7 to 38 fermions held together by a power-law potential in two dimensions

N identical fermions move in the two-dimensional continuum at zero total momentum, with H = Σpᵢ²/2m + Σv(rᵢⱼ) over all pairs and v(r) = √r. Units are ħ = m = 1. They have four spin states. Bound the bottom E of the spectrum when these hold 2 + 2 + 2 + 1, 4 + 3 + 3 + 2, 9 + 9 + 9 + 8 or 13 + 11 + 10 + 4 particles.

Bounds are rounded outwards (lower ones down, upper ones up), with each boson energy in the summary rounded up. Gaps come from the printed numbers.

Pairs. At zero total momentum H is the sum over pairs of ap² + v with a = 2/N (Hall–Post), so an even pair is above that operator's lowest even level, and an odd pair above its lowest odd one. Even pairs outnumber odd ones by at most Σ(column − row) over the Young diagram whose columns are the spin populations.
Stars. H is also half the sum, over each choice of a central particle, of the others moving independently around it in ap² + v with a = 1/(N − 1) (Lévy-Leblond). They must fill its levels by Pauli's rule. Let Fₙ be the sum of the lowest n states; labels such as 1p count the levels within a partial wave. A spin state with n particles then contributes [(N − n)Fₙ + nFₙ₋₁]/2.
Upper bounds come from determinants of oscillator orbitals, the lowest being exp(−r²/2s), filled in the order x, y, xx, xy, …. With Q quanta, their internal kinetic energy is (Q + (N − 1))/2s, and their potential energy is a sum of Talmi integrals Iₖ, the means of v in the densities r²ᵏ exp(−r²/2s). As v is concave in r², any tangent α + λr² lies above it, and that solvable problem bounds E from the same side (envelope theory).

N = 2 + 2 + 2 + 1. At a = 2/7 the even and odd levels are at least 1.179 and 1.623. The diagram gives 6, so on average at least 7.5 of the 21 pairs are odd, and E ≥ 13.5 × 1.179 + 7.5 × 1.623 ≥ 28.08. At a = 1/6 the lowest states are at or above 1.059 (1s) and 1.457 (1p ×2), so E ≥ 7.5 F₂ + 6 F₁ = 7.5 × 2.516 + 6 × 1.059 ≥ 25.22. The determinant has Q = 3 and ⟨H⟩ = 4.5/s + (51/4)I₀ + 6I₁ + (9/4)I₂. At s = 0.763, I₀, I₁, … ≈ 1.0074, 1.2593, 1.4167, so ⟨H⟩ ≈ 5.90 + 23.59 and E ≤ 29.49. The tangent at r = 1.46 has α ≈ 0.9062 and λ ≈ 0.1417, so E ≤ 21α + 9√(14λ) ≤ 31.71.

N = 4 + 3 + 3 + 2. At a = 1/6 the even and odd levels are at least 1.059 and 1.457. The diagram gives 2, so at least 32 of the 66 pairs are odd, and E ≥ 34 × 1.059 + 32 × 1.457 ≥ 82.63. At a = 1/11 the lowest states are at or above 0.938 (1s), 1.291 (1p ×2) and 1.475 (2s), so E ≥ 4 F₄ + 11 F₃ + 8 F₂ + F₁ = 4 × 4.995 + 11 × 3.520 + 8 × 2.229 + 1 × 0.938 ≥ 77.47. The determinant has Q = 9 and ⟨H⟩ = 10/s + (453/16)I₀ + (429/16)I₁ + (87/16)I₂ + (87/16)I₃. At s = 0.553, I₀, I₁, … ≈ 0.92952, 1.1619, 1.3071, 1.4161, so ⟨H⟩ ≈ 18.083 + 72.278 and E ≤ 90.37. The tangent at r = 1.37 has α ≈ 0.8779 and λ ≈ 0.1559, so E ≤ 66α + 20√(24λ) ≤ 96.63.

N = 9 + 9 + 9 + 8. At a = 2/35 the even and odd levels are at least 0.855 and 1.176. The diagram gives −85, so at least 340 of the 595 pairs are odd, and E ≥ 255 × 0.855 + 340 × 1.176 ≥ 617.8. At a = 1/34 the lowest states are at or above 0.748 (1s), 1.030 (1p ×2), 1.177 (2s), 1.229 (1d ×2), 1.337 (2p ×2) and 1.388 (1f ×2), so E ≥ 39 F₉ + 27 F₈ + 4 F₇ = 39 × 10.505 + 27 × 9.117 + 4 × 7.780 ≥ 686.9. The determinant has Q = 65 and ⟨H⟩ ≈ 49.5/s + 851.0 s^(1/4). At s = 0.311, ⟨H⟩ ≈ 159.2 + 635.5 and E ≤ 794.7. The tangent at r = 1.3 has α ≈ 0.8551 and λ ≈ 0.1687, so E ≤ 595α + 99√(70λ) ≤ 849.0.

N = 13 + 11 + 10 + 4. At a = 1/19 the even and odd levels are at least 0.841 and 1.157. The diagram gives −141, so at least 422 of the 703 pairs are odd, and E ≥ 281 × 0.841 + 422 × 1.157 ≥ 724.5. At a = 1/37 the lowest states are at or above 0.736 (1s), 1.013 (1p ×2), 1.157 (2s), 1.208 (1d ×2), 1.315 (2p ×2), 1.365 (1f ×2), 1.422 (3s) and 1.452 (2d ×2), so E ≥ 12.5 F₁₃ + 6.5 F₁₂ + 13.5 F₁₁ + 19.5 F₁₀ + 5 F₉ + 17 F₄ + 2 F₃ = 12.5 × 16.021 + 6.5 × 14.569 + 13.5 × 13.117 + 19.5 × 11.695 + 5 × 10.330 + 17 × 3.919 + 2 × 2.762 ≥ 823.8. The determinant has Q = 80 and ⟨H⟩ ≈ 58.5/s + 1026 s^(1/4). At s = 0.307, ⟨H⟩ ≈ 190.6 + 763.7 and E ≤ 954.3. The tangent at r = 1.35 has α ≈ 0.8714 and λ ≈ 0.1594, so E ≤ 703α + 117√(76λ) ≤ 1019.9.

Summary. The first bound puts every pair in the even level. The gap is between the best lower bound and the upper one, relative to the trial state's kinetic energy.
N | no Pauli rule | parity | stars | upper bound | gap
2 + 2 + 2 + 1 | 24.75 | 28.08 | 25.22 | 29.49 | 24% (parity)
4 + 3 + 3 + 2 | 69.89 | 82.63 | 77.47 | 90.37 | 43% (parity)
9 + 9 + 9 + 8 | 508.7 | 617.8 | 686.9 | 794.7 | 68% (stars)
13 + 11 + 10 + 4 | 591.2 | 724.5 | 823.8 | 954.3 | 68% (stars)
Subtracting the energy of a Gaussian state of as many bosons proves that antisymmetry costs at least 28.08 − 24.93 = 3.15 for N = 7, 82.63 − 70.33 = 12.30 for N = 12, 686.9 − 511.8 = 175.1 for N = 35 and 823.8 − 594.9 = 228.9 for N = 38.